Zero-point energy of ¹¹B¹³⁰Te from local energies

The ²Σ⁺ state of ¹¹B¹³⁰Te, not rotating and with electron spin ignored, is modelled in cm⁻¹ on the whole line by

H = −4.252 d²/dx² + V, V = 37950y² + 1100y³ + 800y⁴, y = 1 − e⁻ˣ < 1.

Here x = 1.6(r − 1.97) for a bond length r in Å, and the reduced mass 10.149 u gives the kinetic coefficient K = 4.252. V was fitted to CCSD(T)/def2-TZVPP energies from 1.73 to 2.32 Å (rms error 7 cm⁻¹ about its unrounded minimum) and made to keep a single well outside that range; the rounded numbers define H.

Enclose the lowest eigenvalue E₀, and test the spectroscopic formulas for ¹¹B¹³⁰Te against it. All claims are about this model, not about experiment.

Bounds, including any figure marked "at least", are rounded outwards (lower ones down, upper ones up). Slacks and percentages come from the printed numbers.

Expanding, V = 37950(x² − 0.971x³ + 0.5609x⁴ + …). Perturbation theory then gives levels Y₀₀ + ωₑ(v + ½) − ωₑxₑ(v + ½)², with ωₑ = 2√(4.252·37950) = 803.401270, ωₑxₑ = 3.939378 and Dunham's constant Y₀₀ = 0.017425.

A Morse curve D(y − η)² has levels (2v + 1)√(KD)(1 − η) − K(v + ½)². With D = 37586 and η = −0.00013, V minus that curve is about −0.0006352 − 9.772y + 364y² + 1100y³ + 800y⁴, which is at least −0.07 (lowest at y = 0.013). So

E₀ ≥ √(4.252·37586)·1.00013 − 4.252/4 − 0.07 ≥ 398.68.

For A = d/dx + W(y), H = K A†A + U with U = V − KW² + K(1 − y)dW/dy, so E₀ ≥ min U. A linear W repeats the Morse comparison. A term wy² in W would cancel the 1100y³ at w ≈ 1.37, and keeps U bounded below for |w| < √(800/4.252) = 13.7. Take

W = −0.48551 + 94.476y + 1.37y²,
U ≈ 400.7097 + 0.008868y − 8.132y² − 0.6907y³ + 792y⁴.

U has minima 400.6884 at y = −0.072 and 400.6892 at y = 0.072, so E₀ ≥ 400.688. That removes 98% of the Morse bound's slack. It is still 0.045 under the best upper bound below, 400.7330014. In an uncertified grid solution the discarded K⟨A†A⟩ accounts for 1.4×10⁻⁵ cm⁻¹, and the rest is the mean of U above the bound.

From above, take φ = exp(−94.02x − 94.5e⁻ˣ). Integrating by parts, 189⟨yⁿ⁺¹⟩ = (0.96 − n)⟨yⁿ⟩ + n⟨yⁿ⁻¹⟩, so ⟨y⟩ = 0.005079, ⟨y²⟩ = 0.00528993029, ⟨y³⟩ = 2.4641×10⁻⁵ and ⟨y⁴⟩ = 8.3701×10⁻⁵. The kinetic energy is 4.252·94.02/2, and

E₀ ≤ ⟨H⟩ ≈ 199.886520 + 200.752855 + 0.027105 + 0.066961, at most 400.73345.

The local energy Hφ/φ ≈ 400.834 − 16.07y − 21.42y² + 1100y³ + 800y⁴ has variance σ² = 1.0402. Also V ≥ 37600(y + 0.0003)² − 1, which puts E₁ above 1189. Temple's inequality, E₀ ≥ ⟨H⟩ − σ²/(E₁ − ⟨H⟩), then lowers ⟨H⟩ by 1.0402/(1189 − 400.73345) ≈ 0.001320, to E₀ ≥ 400.73212.

Now multiply φ by a polynomial F(y). Any positive ψ gives Barta's bound E₀ ≥ min Hψ/ψ, which is the factorization with W = −ψ′/ψ; a linear program chooses F for it. Temple's bound uses the F of lowest energy (Ritz's). Each slack is the distance below 400.7330014, relative to the anharmonic shift |E₀ − ωₑ/2| = 0.968.

degree ≤ | Barta | slack | Temple | slack | Ritz (upper) | time
0 | 92.91 | 31800% | 400.73212 | 0.091% | 400.73345 | 300 ms
2 | 399.43 | 135% | 400.73215 | 0.088% | 400.73343 | 400 ms
4 | 400.62 | 12% | 400.7329996 | 0.00019% | 400.7330018 | 400 ms
6 | 400.7298 | 0.33% | 400.7330013 | 1.0×10⁻⁵% | 400.7330014 | 700 ms
8 | 400.732913 | 0.0091% | 400.7330013 | 1.0×10⁻⁵% | 400.7330014 | 1.3 s

Barta's certificate for degree ≤ 6 is F = 1 + 0.0056308y + 0.01238y² − 0.4451y³ − 0.586y⁴ − 0.406y⁵ + 0.42y⁶. Its local energy dips to 400.72996 at y = −0.146, 400.72986 at y = −0.013 and 400.72989 at y = 0.108, while φ has an rms width of 0.073 in y. Sturm's theorem shows that neither F nor (H − 400.7298)(Fφ)/φ has a root with y ≤ 1.

Barta's bound passes Temple's for φ alone at degree 8. For ¹¹B¹³⁰Te the best enclosure is 400.7330013 ≤ E₀ ≤ 400.7330014 cm⁻¹. Hence ωₑ/2 = 401.701 is too high by at least 0.96, ωₑ/2 − ωₑxₑ/4 = 400.7158 is too low by at least 0.017 and ωₑ/2 − ωₑxₑ/4 + Y₀₀ = 400.733216 is too high by at least 0.00021.

Gaps and ratios use the printed bounds unless stated. Intermediate decimals and uncertified values are each rounded from full precision. The final lower bound is the table's at degree 6, and the worked certificates are lower rungs.